Weighted cluster bounds for the Hubbard model with exchange on the rectangular lattice at n = 3/4

Spin-½ electrons move on an infinite two-dimensional lattice. The bond vectors, in the lattice basis, are of two types:
  α (chains): (1,0), with t = 1, J = −1
  β (between chains): (0,1), with t = 0.7, J = −0.49
Each site has four bonds.

  H = Σ_bonds [−t T_ij + J S_i·S_j] + Σ_sites U d_i,

with T_ij = Σ_σ (c†_iσ c_jσ + h.c.), n_i = n_i↑ + n_i↓, d_i = n_i↑ n_i↓ and S_i the spin at i. Here U = 6. There are n = 3/4 electrons per site, and e is the ground-state energy per site. How well do clusters of 2 to 8 sites bound e from below?

Bounds are rounded outwards (lower ones down, upper ones up), and levels are rounded down unless marked “about”. Unless stated otherwise, gaps and percentages come from the printed numbers.

Single bonds. Sharing each site's terms equally among its bonds writes H − μ Σ n_i, with μ = 0.5, as a sum of two-site operators h.
  α, 1 per cell: h = −T_12 − S_1·S_2 + 1.5(d_1 + d_2) − 0.125(n_1 + n_2). Its covalent and even ionic singlets form [[0.5, −2], [−2, 1.25]]. With N = 0 to 4 electrons the lowest levels are 0, −1.125, 0.875 − 0.125√265 ≥ −1.1599, 0.125 and 2.5.
  β, 1 per cell: h = −0.7 T_12 − 0.49 S_1·S_2 + 1.5(d_1 + d_2) − 0.125(n_1 + n_2). Its covalent and even ionic singlets form [[0.1175, −1.4], [−1.4, 1.25]]. The levels are 0, −0.825, −0.8265, 0.425 and 2.5.
A cell has ⟨Σ n_i⟩ = 0.75, so e ≥ −1.1599 − 0.8265 + 0.5 × 0.75 = −1.6114.

Upper bounds come from trial states. Uncorrelated sites, filled at random so as to minimize just the on-site terms, have energy 0. A Hartree–Fock state (local spins up to 0.38, a net spin of 0.38 per site) gives e ≤ −0.7623. Separate strips holding 7/8 of the bonds, in matrix-product states of bond dimension 20, give e ≤ −0.6983. A gap is the distance from a lower bound to −0.7623, relative to the energy 0.7623 gained over the uncorrelated sites.

Anderson's clusters. Averaging a ground state over the lattice's symmetries keeps its energy and gives equivalent terms equal means. So if a cluster operator h has the same total coefficient, for each type of term, as one cell of H − μ Σ n_i, then e − 0.75μ = ⟨h⟩, which is at least the lowest level λ of h over all sectors of particle number and Sᶻ. Each bound has its own best μ, and a cluster's means refer to a mixture of the lowest states of h with the right density. The table gives the lower bound on e when each total is shared equally, and when the shares are optimized. Sites are named by position, so 10 is the site at (1,0).
row | sites | shape | bonds | largest sector | equal weights | optimized | gap | seconds
(a) | 00 01 10 | path | 1α 1β | 9 | −1.4381 | −1.3795 | 81% | <0.1
(b) | 00 01 10 11 | 4-ring | 2α 2β | 36 | −1.0616 | −1.0616 | 39% | <0.1
(c) | 01 10 11 21 | star | 2α 1β | 36 | −1.3223 | −1.1857 | 56% | <0.1
(d) | 00 01 10 11 20 | 4-ring, one dangling site | 3α 2β | 100 | −1.0742 | −1.0053 | 32% | 0.3
(e) | 01 10 11 12 21 | star | 2α 2β | 100 | −1.1698 | −1.0154 | 33% | 0.2
(f) | 00 01 10 11 20 21 | two 4-rings | 4α 3β | 400 | −0.9890 | −0.9671 | 27% | 0.4
(g) | 01 02 10 11 12 21 | 4-ring, two dangling sites | 3α 3β | 400 | −1.0812 | −0.9792 | 28% | 1
(h) | 00 01 10 11 20 21 30 | two 4-rings, one dangling site | 5α 3β | 1225 | −1.0202 | −0.9550 | 25% | 4
(i) | 00 01 02 10 11 12 21 | two 4-rings, one dangling site | 4α 4β | 1225 | −1.0064 | −0.9435 | 24% | 2
(j) | 00 01 10 11 20 21 30 31 | three 4-rings | 6α 4β | 4900 | −0.9706 | −0.9382 | 23% | 5
(k) | 01 10 11 12 20 21 22 31 | two 4-rings, two dangling sites | 5α 4β | 4900 | −1.0132 | −0.9199 | 21% | 6
With equal weights (d), (e), (g), (h), (i) and (k) each lose to some smaller cluster. Optimized, (f) with 6 sites beats every equal-weight row. At equal size, optimized (k) beats (j) despite having fewer bonds.

Number the sites as listed, from 1. Row (a) has bonds α 13, β 12. Its optimized weights, at μ = 1.57, round to
  h = −T_13 − 0.7 T_12 − S_1·S_3 − 0.49 S_1·S_2 + 3.62 d_1 + 0.87 d_2 + 1.51 d_3 − 0.79 n_1 − 0.31 n_2 − 0.47 n_3.
With 0, 1, 2, … electrons the lowest levels are about 0.00, −1.84, −2.557, −2.556, −2.05, −0.56, 2.86. The proved minimum gives e ≥ −2.5573 + 1.57 × 0.75 = −1.3798. A separate certificate, not shown, has less rounded coefficients, and its own minimum over all particle numbers gives −1.3795.

Row (d) has bonds α 13 24 35, β 12 34. Its optimized weights, at μ = 1.35, round to
  h = −0.46 T_13 − 0.37 T_24 − 0.17 T_35 − 0.32 T_12 − 0.38 T_34 − 0.4 S_1·S_3 − 0.37 S_2·S_4 − 0.23 S_3·S_5 − 0.24 S_1·S_2 − 0.25 S_3·S_4 + 1.35 d_1 + 1.16 d_2 + 1.97 d_3 + 1.3 d_4 + 0.22 d_5 − 0.27 n_1 − 0.28 n_2 − 0.46 n_3 − 0.27 n_4 − 0.07 n_5.
The levels are about 0.00, −1.12, −1.87, −2.019, −2.019, −1.987, −1.80, −1.07, −0.23, 1.29, 3.30. The proved minimum gives e ≥ −2.0192 + 1.35 × 0.75 = −1.0067. A separate certificate with less rounded coefficients gives −1.0053.

Row (f) has bonds α 13 24 35 46, β 12 34 56. Its optimized weights, at μ = 1.32, round to
  h = −(T_13 + T_24 + T_35 + T_46)/4 − 0.28(T_12 + T_56)/2 − 0.42 T_34 − (S_1·S_3 + S_2·S_4 + S_3·S_5 + S_4·S_6)/4 − 0.22(S_1·S_2 + S_5·S_6)/2 − 0.27 S_3·S_4 + 2.34(d_1 + d_2 + d_5 + d_6)/4 + 3.66(d_3 + d_4)/2 − 0.57(n_1 + n_2 + n_5 + n_6)/4 − 0.75(n_3 + n_4)/2.
The levels are about 0.00, −0.98, −1.57, −1.81, −1.957, −1.957, −1.88, −1.59, −1.16, −0.59, 0.02, 1.39, 3.36. The proved minimum gives e ≥ −1.9572 + 1.32 × 0.75 = −0.9672. A separate certificate with less rounded coefficients gives −0.9671.

Row (k) has bonds α 13 25 36 47 68, β 23 34 56 67. In its certificate, at μ = 1.25, h is the sum over rows of the coefficient times the average of the operators.
operators | equal share | mean at equal shares (uncertified) | optimized coefficient, rounded
T_ij on α bonds, total −1:
  T_13, T_68 | 2/5 | 1.05 | −0.33
  T_25, T_47 | 2/5 | 1.04 | −0.2
  T_36 | 1/5 | 0.68 | −0.47
d_i, total 6:
  d_1, d_8 | 1/4 | 0.02 | 0.25
  d_2, d_4, d_5, d_7 | 1/2 | 0.05 | 1.67
  d_3, d_6 | 1/4 | 0.09 | 4.08
S_i·S_j on α bonds, total −1:
  S_1·S_3, S_6·S_8 | 2/5 | −0.17 | −0.32
  S_2·S_5, S_4·S_7 | 2/5 | −0.16 | −0.18
  S_3·S_6 | 1/5 | −0.04 | −0.5
n_i, total −1.25:
  n_1, n_8 | 1/4 | 0.76 | −0.07
  n_2, n_4, n_5, n_7 | 1/2 | 0.75 | −0.37
  n_3, n_6 | 1/4 | 0.74 | −0.81
The terms that leave no choice add −0.7(T_23 + T_34 + T_56 + T_67)/4 − 0.49(S_2·S_3 + S_3·S_4 + S_5·S_6 + S_6·S_7)/4.
The levels are about 0.00, −0.98, −1.43, −1.60, −1.76, −1.833, −1.858, −1.846, −1.81, −1.70, −1.57, −1.32, −1.00, −0.59, −0.02, 1.35, 3.50. The proved minimum gives e ≥ −1.8583 + 1.25 × 0.75 = −0.9208. A separate certificate with less rounded coefficients gives −0.9199. Equal weights let ⟨T_13⟩ exceed ⟨T_36⟩ by 0.37, and the optimum brings both to about 0.74.

Reweighting (k) gains 0.0933, or 37% of its gap at equal weights. By the unrounded bounds of separate runs, reweighting only d_i gives 23% of that gain, only T_ij gives 7%, only S_i·S_j gives 3% and only n_i gives under 1%. Reweighting all but d_i gives 14%, all but T_ij gives 60%, all but S_i·S_j gives 88% and all but n_i gives 47%.

The gap 0.1576 of (k) splits among the terms of H by the difference of their uncertified means:
term | coefficient per site | mean in the bound | in the best trial state | part of the gap
T_ij on α bonds | −1 | 0.73564 | 0.36075 | 0.3749
T_ij on β bonds | −0.7 | 0.67671 | 0.28965 | 0.2709
d_i | 6 | 0.03878 | 0.00000 | −0.2327
S_i·S_j on α bonds | −1 | −0.03323 | 0.13249 | −0.1657
S_i·S_j on β bonds | −0.49 | −0.04823 | 0.13538 | −0.0900
These approximate parts add up to 0.1574.

Result: −0.9199 ≤ e ≤ −0.7623, a gap of 21%. The lower bound comes from the separate certificate for row (k).